Free energy of the Ising ferromagnet in a field on the fluorite net

The infinite fluorite net has sites A, B and C in each cell (x,y,z). The bonds are A–B, A–B(−1,0,0), A–B(0,−1,0), A–B(0,0,−1), B–C, B–C(−1,0,0), B–C(0,−1,0), B–C(0,0,−1) and their translates, where a bare letter means cell 0. Each site has a spin + or −, and δᵢⱼ is 1 for equal spins and 0 otherwise, while uᵢ is 1 for + and 0 for −. The Boltzmann weight has a factor (5/4)^δᵢⱼ for each bond and (4/3)^uᵢ for each site. Up to a shift of the energy's zero, that is H = −ΣJσᵢσⱼ − hΣσᵢ with βJ = 0.112 and βh = 0.144. Z sums these weights on a box of N sites with free boundaries. Bound p = lim (ln Z)/N, which is −βf per site.

Bounds are rounded outwards (lower ones down, upper ones up), and the gaps between them come from the printed numbers.

Give the states +, − independent probabilities (2/3, 1/3) on A and C; (5/7, 2/7) on B. By Gibbs–Bogoliubov, p is at least any state's entropy plus its mean log weight, here 0.6238 + (32/21) ln(5/4) + (43/63) ln(4/3), so p ≥ 1.1601.

Order the sites by z, then y, then x, then letter, and write the weight as a product of one factor W per site, which depends on that site and on a few earlier ones, its shield. Summing over the last site turns its W into a number R(shield), and so on backwards, so each site multiplies Z by between min R and max R. Moving a positive factor from some sites in one W to their translates in another leaves p unchanged, and can make R more even. Each site is numbered 0, and its shield 1, 2, … is the first k of its list, but always includes those before the semicolon, with which it interacts.
A: B(−1,0,0), B(0,−1,0), B(0,0,−1); C(−1,0,0), C(0,−1,0), C(0,0,−1), B(1,−1,0), B(0,1,−1), B(1,0,−1), C(1,−1,0), C(0,1,−1), C(1,0,−1)
B: A, C(−1,0,0), C(0,−1,0), C(0,0,−1); B(1,−1,0), B(0,1,−1), B(1,0,−1), C(1,−1,0), C(0,1,−1), C(1,0,−1), C(−1,1,−1), B(1,1,−1)
C: B; C(1,−1,0), C(0,1,−1), C(1,0,−1), B(1,1,−1), B(2,−1,0), B(0,2,−1), B(1,−1,0), B(0,1,−1), B(2,0,−1), B(1,0,−1), C(−1,0,0)

With nothing moved, only the sites that interact with site 0 matter.
A: W = (5/4)^(δ₀₁ + δ₀₂ + δ₀₃) · (4/3)^u₀, so R(+++) = 125/48 + 1 = 173/48, R(++−) = R(+−+) = R(−++) = 25/12 + 5/4 = 10/3, R(+−−) = R(−+−) = R(−−+) = 5/3 + 25/16 = 155/48, R(−−−) = 4/3 + 125/64 = 631/192.
B: W = (5/4)^(δ₀₁ + δ₀₂ + δ₀₃ + δ₀₄) · (4/3)^u₀, so R(++++) = 625/192 + 1 = 817/192, R(+++−) = R(++−+) = R(+−++) = R(−+++) = 125/48 + 5/4 = 185/48, R(+−−−) = R(−+−−) = R(−−+−) = R(−−−+) = 5/3 + 125/64 = 695/192, R(−−−−) = 4/3 + 625/256 = 2899/768, and otherwise R = 175/48.
C: W = (5/4)^δ₀₁ · (4/3)^u₀, so R(+) = 5/3 + 1 = 8/3, R(−) = 4/3 + 5/4 = 31/12.
Hence 155/48 × 695/192 × 31/12 ≤ e^(3p) ≤ 173/48 × 817/192 × 8/3, and 1.135 ≤ p ≤ 1.238.

At k = 1, move factors from 1 of A to 0 of B; 2 of A to 0 of B; 3 of A to 0 of B; 1 of B to 0 of A; 3 of B to 0 of C; 4 of B to 0 of C and 1 of C to 0 of B.
A: W = (5/4)^(δ₀₁ + δ₀₂ + δ₀₃) · (4/3)^u₀ · (24/25)^(u₁ + u₂ + u₃) · (16/15)^u₀, so R(+++) = 2.4576 + 0.8847 ≈ 3.342, R(++−) = R(+−+) = R(−++) = 2.048 + 1.152 = 3.200, R(+−−) = R(−+−) = R(−−+) = 1.707 + 1.500 = 3.207, R(−−−) = 1.422 + 1.953 = 3.375.
B: W = (5/4)^(δ₀₁ + δ₀₂ + δ₀₃ + δ₀₄) · (4/3)^u₀ · (25/24)^(3u₀) · (15/16)^(u₁ + u₃ + u₄) · (21/20)^u₀, so R(++++) = 4.007, R(+++−) = R(++−+) = R(−+++) = 3.815, R(++−−) = R(−++−) = R(−+−+) = 3.783, R(+−++) = 3.577, R(+−+−) = R(+−−+) = R(−−++) = 2.173 + 1.373 = 3.546, R(+−−−) = R(−−+−) = R(−−−+) = 3.685, R(−+−−) = 3.931, R(−−−−) = 1.5824 + 2.4414 ≈ 4.024.
C: W = (5/4)^δ₀₁ · (4/3)^u₀ · (16/15)^(2u₀) · (20/21)^u₁, so R(+) = 1.806 + 0.952 = 2.758, R(−) = 1.517 + 1.250 = 2.767.
Hence, rounding outwards, 3.200 × 3.546 × 2.758 ≤ e^(3p) ≤ 3.376 × 4.024 × 2.768, and 1.147 ≤ p ≤ 1.210.

Next, arbitrary moved factors are optimized for each side separately, the lower one by a local search. The upper bound is then the Markov entropy decomposition, which replaces the entropy per site by that of a site given its shield. Gaps are relative to Δ = p − 1.1345, the gain over uniformly random states, which is 0.0394 at the midpoint of the best bounds.
k | shield states | p ≥ | p ≤ | gap/Δ | time
1 | 26 | 1.164 | 1.206 | 107% | 0.1 s
2 | 28 | 1.164 | 1.196 | 81% | 0.1 s
3 | 32 | 1.164 | 1.196 | 81% | 0.1 s
4 | 48 | 1.165 | 1.189 | 61% | 0.2 s
6 | 192 | 1.1702 | 1.1799 | 25% | 0.3 s
8 | 768 | 1.1720 | 1.1759 | 9.9% | 0.9 s
10 | 3,072 | 1.1730 | 1.1749 | 4.8% | 7 s
12 | 12,288 | 1.17340 | 1.17431 | 2.3% | 85 s

Adding C(−1,0,0) for A and C(1,0,−1) for C at k = 4 divides the gap by 1.3, while adding C(0,1,−1) for C at k = 3 doesn't change it to the digits shown. The Bethe approximation, 1.17354, is not excluded by the bounds. At k = 6, the upper bound is 1.238 with nothing moved, 1.2053 with one-site factors, 1.1804 with pairs, 1.1800 with triples and 1.1799 with four-site factors, as with all factors.

The local distribution that attains the k = 12 upper bound has, uncertified, ⟨δᵢⱼ⟩ = 0.599 and ⟨uᵢ⟩ = 0.650, against 0.571 and 0.683 in the product state. With the weight (4/3)^(uᵢ) changed to w^(uᵢ), the bounds on p are these.
w | product state ≥ | k = 6 ≥ | k = 6 ≤
11/10 | 1.041 | 1.052 | 1.066
6/5 | 1.092 | 1.103 | 1.115
5/4 | 1.118 | 1.128 | 1.140
4/3 | 1.160 | 1.1702 | 1.1799
3/2 | 1.242 | 1.2511 | 1.2587
5/3 | 1.320 | 1.3278 | 1.3338
5/2 | 1.648 | 1.6527 | 1.6549